Rydberg blockade on a 22-site fragment of the body-centred cubic lattice, at detuning Δ = 1.5

Among 22 atoms, the blockaded pairs are 1–7, 1–9, 2–8, 2–9, 3–9, 3–10, 4–9, 4–10, 5–10, 5–11, 6–10, 6–12, 7–13, 7–15, 8–14, 8–16, 9–15, 9–16, 10–17, 10–18, 11–17, 11–19, 12–18, 12–20, 13–21, 14–21, 15–21, 16–21, 17–22, 18–22, 19–22, 20–22. No such pair may be doubly excited. In units of half the Rabi frequency, H = −Σ σˣᵢ − Δk on the allowed configurations, where k counts excited atoms and Δ = 1.5. Bound the lowest energy E₀.

Bounds, including those on Hψ/ψ, ⟨k⟩ and the cliques' levels, are rounded outwards (lower ones down, upper ones up). Widths come from the printed bounds.

Keeping the blockade only inside the cliques {1,9}, {2}, {3}, {4}, {5,10}, {6}, {7,15}, {8,14}, {11,19}, {12,20}, {13}, {16,21}, {17}, {18,22} enlarges the space, which can only lower the energy. Each clique is then a superatom whose drive grows as √size, with lowest level −(1.5 + √(2.25 + 4×2))/2 > −2.351 and −(1.5 + √(2.25 + 4×1))/2 = −2, so E₀ ≥ −8×2.351 − 6×2 = −30.808.

Off-diagonal elements are ≤ 0, so E₀ ≥ min Hψ/ψ for any ψ > 0 (Barta). The N(k) configurations with k excitations leave at most F(k) atoms free to be excited. Take ψ = 1.4ᵏ. Then Hψ/ψ (last column) is lowest for an excited set that leaves the most free:
k | N | F | −k/1.4 − 1.5k − 1.4F ≥
0 | 1 | 22 | −30.8
1 | 22 | 19 | −28.82
2 | 199 | 18 | −29.63
3 | 976 | 16 | −29.05
4 | 2906 | 14 | −28.46
5 | 5632 | 13 | −29.28
6 | 7540 | 12 | −30.09
7 | 7354 | 10 | −29.5
8 | 5412 | 9 | −30.32
9 | 3040 | 7 | −29.73
10 | 1301 | 5 | −29.15
11 | 416 | 4 | −29.96
12 | 95 | 2 | −29.38
13 | 14 | 1 | −30.19
14 | 1 | 0 | −31
So this ψ gives E₀ ≥ −31.00. From above, ψ = 2.3ᵏ weights the rows by N×5.29ᵏ, mostly k = 8 (2.0%), k = 9 (5.8%), k = 10 (13.2%), k = 11 (22.4%), k = 12 (27.0%), k = 13 (21.1%) and k = 14 (8.0%). The unrounded weights give ⟨k⟩ ≥ 11.595, so E₀ ≤ −(1.5 + 2/2.3)⟨k⟩ ≤ −27.47.

Now let ψ be any function of k. Barta gives E₀ ≥ −29.67 if every ratio r(k) = ψ(k+1)/ψ(k) has F(k)r(k) ≤ 29.67 − 1.5k − k/r(k−1). Rounding each down:
  r(0) = 29.67/22 → 1.3486
  r(1) = (29.67 − 1.5 − 1/1.3486)/19 → 1.4436
  r(2) = (29.67 − 3 − 2/1.4436)/18 → 1.4046
  r(3) = (29.67 − 4.5 − 3/1.4046)/16 → 1.4396
  r(4) = (29.67 − 6 − 4/1.4396)/14 → 1.4922
  r(5) = (29.67 − 7.5 − 5/1.4922)/13 → 1.4476
  r(6) = (29.67 − 9 − 6/1.4476)/12 → 1.3771
  r(7) = (29.67 − 10.5 − 7/1.3771)/10 → 1.4086
  r(8) = (29.67 − 12 − 8/1.4086)/9 → 1.3322
  r(9) = (29.67 − 13.5 − 9/1.3322)/7 → 1.3448
  r(10) = (29.67 − 15 − 10/1.3448)/5 → 1.4467
  r(11) = (29.67 − 16.5 − 11/1.4467)/4 → 1.3916
  r(12) = (29.67 − 18 − 12/1.3916)/2 → 1.5234
  r(13) = (29.67 − 19.5 − 13/1.5234)/1 → 1.6364
and finally 29.67 − 21 − 14/1.6364 ≈ 0.11 ≥ 0. This is a tridiagonal eigenproblem with squared off-diagonals (k+1)F(k) = 22, 38, 54, 64, 70, 78, 84, 80, 81, 70, 55, 48, 26, 14. Rayleigh's upper bound replaces F(k) by its mean (k+1)N(k+1)/N(k), giving 22, 2²×199/22 ≈ 36.2, 3²×976/199 ≈ 44.1, 4²×2906/976 ≈ 47.6, 5²×5632/2906 ≈ 48.5, 6²×7540/5632 ≈ 48.2, 7²×7354/7540 ≈ 47.8, 8²×5412/7354 ≈ 47.1, 9²×3040/5412 ≈ 45.5, 10²×1301/3040 ≈ 42.8, 11²×416/1301 ≈ 38.7, 12²×95/416 ≈ 32.9, 13²×14/95 ≈ 24.9, 14²×1/14 ≈ 14.0.

Or each excited atom brings its own factor:
atoms | neighbours | factor | true occupation ≈
1, 2, 5, 6 | 1: {7,9} | 1.79 | 0.80
3, 4 | 3: {9,10} | 1.79 | 0.80
13, 14, 19, 20 | 13: {7,21} | 1.79 | 0.80
7, 8, 11, 12 | 7: {1,13,15} | 0.48 | 0.0004
15, 16, 17, 18 | 15: {7,9,21} | 1.79 | 0.80
21, 22 | 21: {13,14,15,16} | 0.48 | <0.0001
9, 10 | 9: {1,2,3,4,15,16} | 0.48 | <0.0001
Of the 34,909 configurations, none is worse than the first of these three:
  none excited, all free: −14×1.79 − 8×0.48 ≥ −28.900
  {1…6,13…20} excited, none free: −21 − 14/1.79 ≥ −28.822
  {7…12,21,22} excited, none free: −12 − 8/0.48 ≥ −28.667
So E₀ ≥ −28.900, against −31.00 with one factor.

Barta's and Rayleigh's bounds, each optimized separately, with parameters counted after symmetry and widths relative to the 7.0079 that driving provably gains below −21:
  ψ(k), from the two tridiagonal eigenvalues (14 parameters): [−29.6686, −27.4821], 31%
  a factor per excited atom (7 parameters, 0.2 s): [−28.8311, −28.0077], 12%
  × a function of k (20 parameters, 0.4 s): [−28.3652, −28.0077], 5.1%
  × a factor per free atom (27 parameters, 4 s): [−28.0260, −28.0079], 0.26%
  × second-neighbour pair factors (39 parameters, 3 s): [−28.0100, −28.0079], 0.030%
  eigenvector (all 34,909 configurations, 0.1 s): [−28.0080, −28.0079]

Eigenvectors also give E₀ ≥ −25.2739 at Δ = 1.25 and −30.8573 at 1.75. By concavity in Δ, the ground state's ⟨k⟩ lies between 4(28.0079 − 25.2739) = 10.936 and 4(30.8573 − 28.0079) = 11.3976.